Barta's bound for the XY model on a 20-site fragment of the honeycomb lattice

For 20 spins 1/2, H = Σ (SᵢˣSⱼˣ + SᵢʸSⱼʸ) over 23 bonds: 1–2, 2–3, 2–7, 3–8, 4–5, 4–9, 5–10, 6–7, 6–11, 7–12, 8–9, 8–13, 9–14, 10–15, 11–16, 12–13, 12–17, 13–18, 14–15, 14–19, 16–17, 18–19, 19–20. Bound the lowest energy E with total Sᶻ = 0, and the step from E to the lowest energy with Sᶻ = 1.

Bounds are rounded outwards (lower ones down, upper ones up) unless marked “about”, and the stars' minima are rounded down. Errors and the step's range come from the printed bounds.

Rotating the sublattice {1,3,5,7,9,11,13,15,17,19} by π about z (Marshall) makes every exchange element −1/2, so E ≥ min Hψ/ψ for any ψ > 0 on the 184,756 configurations with 10 spins down. If a counts antiparallel bonds, ψ = 1 has Hψ/ψ = −0.5a. As a is at most 23 and averages 23×2×10×10/(20×19) = 230/19, −11.5 ≤ E ≤ −6.052.

Take ψ = tᵃ with t = 1.19. Exchanging an antiparallel bond's spins adds −½t^(the change in a) to the diagonal energy. The worst configuration at each a:
a | configurations | down spins of the worst | Hψ/ψ
23 | 2 | {1,3,5,7,9,11,13,15,17,19} | −½(8t⁻² + 8t⁻³ + 7t⁻⁴) ≥ −6.944
21 | 30 | {1,3,5,6,9,12,13,15,16,19} | −½(2 + 4t⁻¹ + 8t⁻² + 4t⁻³ + 3t⁻⁴) ≥ −7.441
20 | 86 | {2,4,7,8,10,11,13,14,17,19} | −½(2 + 6t⁻¹ + 10t⁻² + 2t⁻³) ≥ −7.646
19 | 412 | {1,3,4,6,10,12,13,14,16,19} | −½(5 + 8t⁻¹ + 6t⁻²) ≥ −7.980
18 | 1246 | {2,4,7,8,10,11,13,14,16,19} | −½(t² + 5 + 6t⁻¹ + 5t⁻² + t⁻³) ≥ −7.792
17 | 3608 | {1,3,4,6,10…14,19} | −½(t² + 2t + 5 + 6t⁻¹ + 3t⁻²) ≥ −7.979
16 | 8134 | {2,5,7,8,10,11,13,14,16,19} | −½(2t² + 8 + 6t⁻¹) ≥ −7.938
15 | 15,140 | {1,3,4,5,6,11,12,13,14,19} | −½(2t² + 4t + 5 + 4t⁻¹) ≥ −7.977
14 | 22,744 | {2…6,15…19} | −½(4t³ + 6 + 2t⁻¹ + 2t⁻²) ≥ −7.917
13 | 28,668 | {2…6,14,16,17,18,19} | −½(3t³ + 2t² + 2t + 4 + t⁻¹ + t⁻²) ≥ −7.908
12 | 30,590 | {2,3,4,5,7,14,16,17,18,19} | −½(2t³ + 4t² + 4t + 2) ≥ −7.898
11 | 27,816 | {2,3,4,5,7,12,14,16,17,19} | −½(t⁴ + 2t³ + 3t² + 3t + 2) ≥ −7.597
10 | 21,368 | {1,6,8…15} | −½(t⁴ + 3t³ + 3t² + 2t + 1) ≥ −7.345
9 | 13,728 | {1,3,5,6,8,10,11,13,15,18} | −½(2t⁴ + 3t³ + 2t² + t + 1) ≥ −7.045
8 | 7138 | {1,2,4,7,9,12,14,15,16,17} | −½(3t⁴ + 2t³ + 3t²) ≥ −6.818
7 | 2866 | {1,2,3,8,9,10,14,15,16,17} | −½(3t⁴ + 2t³ + 2t²) ≥ −6.110
6 | 902 | {4,5,6,7,9,10,12,14,15,17} | −½(4t⁴ + 2t²) ≥ −5.427
5 | 222 | {1,2,4,5,6,7,9,10,14,15} | −½(3t⁴ + t³ + t²) ≥ −4.559
4 | 44 | {4,5,6,7,10,11,12,15,16,17} | −½(2t⁴ + 2t³) ≥ −3.691
3 | 12 | {1…5,8,9,10,14,15} | −½(3t⁴) ≥ −3.009
So E ≥ −7.980. Raising t worsens the row a = 15, and lowering it a = 19. Numerically, those values of a hold 19% and 4.0% of the true state's weight.

For comparison, a star of d bonds with Sᶻ = m has its lowest level at −Δ/4 − ½√((d+1)²/4 + (Δ² − 1)m²) if |m| ≤ (d − 1)/2, where Δ = 0 is the zz coupling. Its polarized states, at Δd/4, lie higher. H is the sum of the stars of 1, 2 and 3 bonds around {1,3,5,7,9,11,13,15,17,19}, with the minima −2/4, −½√(1.5² − 1×0.5²) and −4/4, so E ≥ −0.5 − 5×0.708 − 4×1 = −8.04.

The eigenvector certifies −6.98551 ≤ E ≤ −6.98550. Barta's and Rayleigh's bounds, each optimized, with parameters counted after symmetry and errors relative to that upper end:
  tᵃ (1 parameter, 0.3 s): −7.978 (14%) and −6.744 (3.5%)
  a factor per bond (12 parameters, 1 s): −7.778 (11%) and −6.796 (2.7%)
  + pairs at distance 2 (29 parameters, 3 s): −7.366 (5.4%) and −6.911 (1.1%)
  + all pairs (90 parameters, 18 s): −7.161 (2.5%) and −6.9768 (0.12%)
Rayleigh's best t is about 1.269, and at its unrounded value Barta's bound is about −8.9.

With 9 spins down, such functions give [−7.083, −6.9007]. So by them alone the step lies between −7.083 + 6.9768 = −0.1062 and −6.9007 + 7.161 = 0.2603, which doesn't even show its sign. That sector's eigenvector certifies [−6.90772, −6.90771], and the two eigenvectors narrow the difference to [0.07778, 0.0778].